Casimir inequalities for the spin-1 Heisenberg trimerized chain

Each cell n ∈ ℤ has spins aₙ, bₙ and cₙ of length 1 (ħ = 1), and

H = Σₙ [2 (aₙ·bₙ + bₙ·cₙ) + cₙ·aₙ₊₁].

Bound the ground-state energy per cell, e, in exact rationals by adding angular momenta.

Bounds and percentage ranges are rounded outwards (lower ends down, upper ends up). The gap and percentages come from the printed bounds.

Averaged over n, let x = ⟨aₙ·bₙ + bₙ·cₙ⟩/2 and y = ⟨cₙ·aₙ₊₁⟩, so that e = 4x + y. A block here is two groups of spins, with one coupling inside each and one between them. The pairs in a group of total length A add up to [A(A + 1) − Σs(s + 1)]/2, and groups of lengths A ≥ B have a scalar product in [−B(A + 1), AB]. A block's lowest level, averaged over its images under the lattice's symmetries, is a linear inequality on the means, and a linear program combines these.

Single bonds give x ≥ −2 and y ≥ −2, so e ≥ −8 − 2 = −10.

Blocks of three spins:
- b₁·(a₁ + c₁) ≥ −1×(2 + 1), so x ≥ −3/2 (the last optimum had −2).
- c₁·(b₁ + a₂) ≥ −1×(2 + 1), so x + y ≥ −3 (was −4).
Then e = 3x + (x + y) ≥ −9/2 − 3 = −15/2 = −7.5. An optimal point is x = −3/2, y = −3/2. Such blocks of four, five or six gain nothing in x and y alone.

All two-group blocks of up to six among seven consecutive spins (ordered a₁, b₁, c₁, a₂, …), with 12 unknowns, stay at −15/2.

From above, take products of blocks in which two groups at full length are coupled to their least total spin. The projection theorem gives the moments, and a bond between blocks has their product. Periods of 1, 2 and 3 cells were searched.
- Single spins, repeated every two cells: point a₁, c₁, b₂ up and b₁, a₂, c₂ down. Then x = −1 and y = −1, so e ≤ −5.
- Pairs: nothing lower was found.
- Up to five spins, repeated every two cells: couple a₁ + c₁ (spin 2) with b₁ to total spin 1, pointing up, so that, for example, ⟨a₁·b₁⟩ = −3/2, ⟨aᶻ₁⟩ = 3/4 and ⟨bᶻ₁⟩ = −1/2; likewise a₂ + c₂ with b₂, pointing down. Then x = −3/2 and y = −9/16, so e ≤ −105/16 = −6.5625.

Numerically, locally translation-invariant density matrices on 7 spins certify e ≥ −7.144 (0.8 s for the best cluster tried), and a matrix-product state of bond dimension 32 certifies e ≤ −7.074 (0.9 s). The gap between the rational bounds −15/2 and −105/16 is 0.938, about 13% of |e| ≈ 7.074. By the numerical bounds, the rational lower bound's own error is 37 to 46% of that gap.

The matrix-product state has x = −1.4557 and y = −1.2515 (uncertified). Its excess over −15/2 is the sum of each inequality's slack times its multiplier:

inequality | slack | multiplier | product
x ≥ −3/2 | 0.0443 | 3 | 0.1329
x + y ≥ −3 | 0.2928 | 1 | 0.2928

These products, from the rounded means, add up to 0.4257.

With coupling J on the y bonds, e = 4x + Jy. The inequalities above give:

J | optimal x, y | e ≥
0 to 4 | −3/2, −3/2 | −6 − (3/2)J
4 to 8 | −1, −2 | −4 − 2J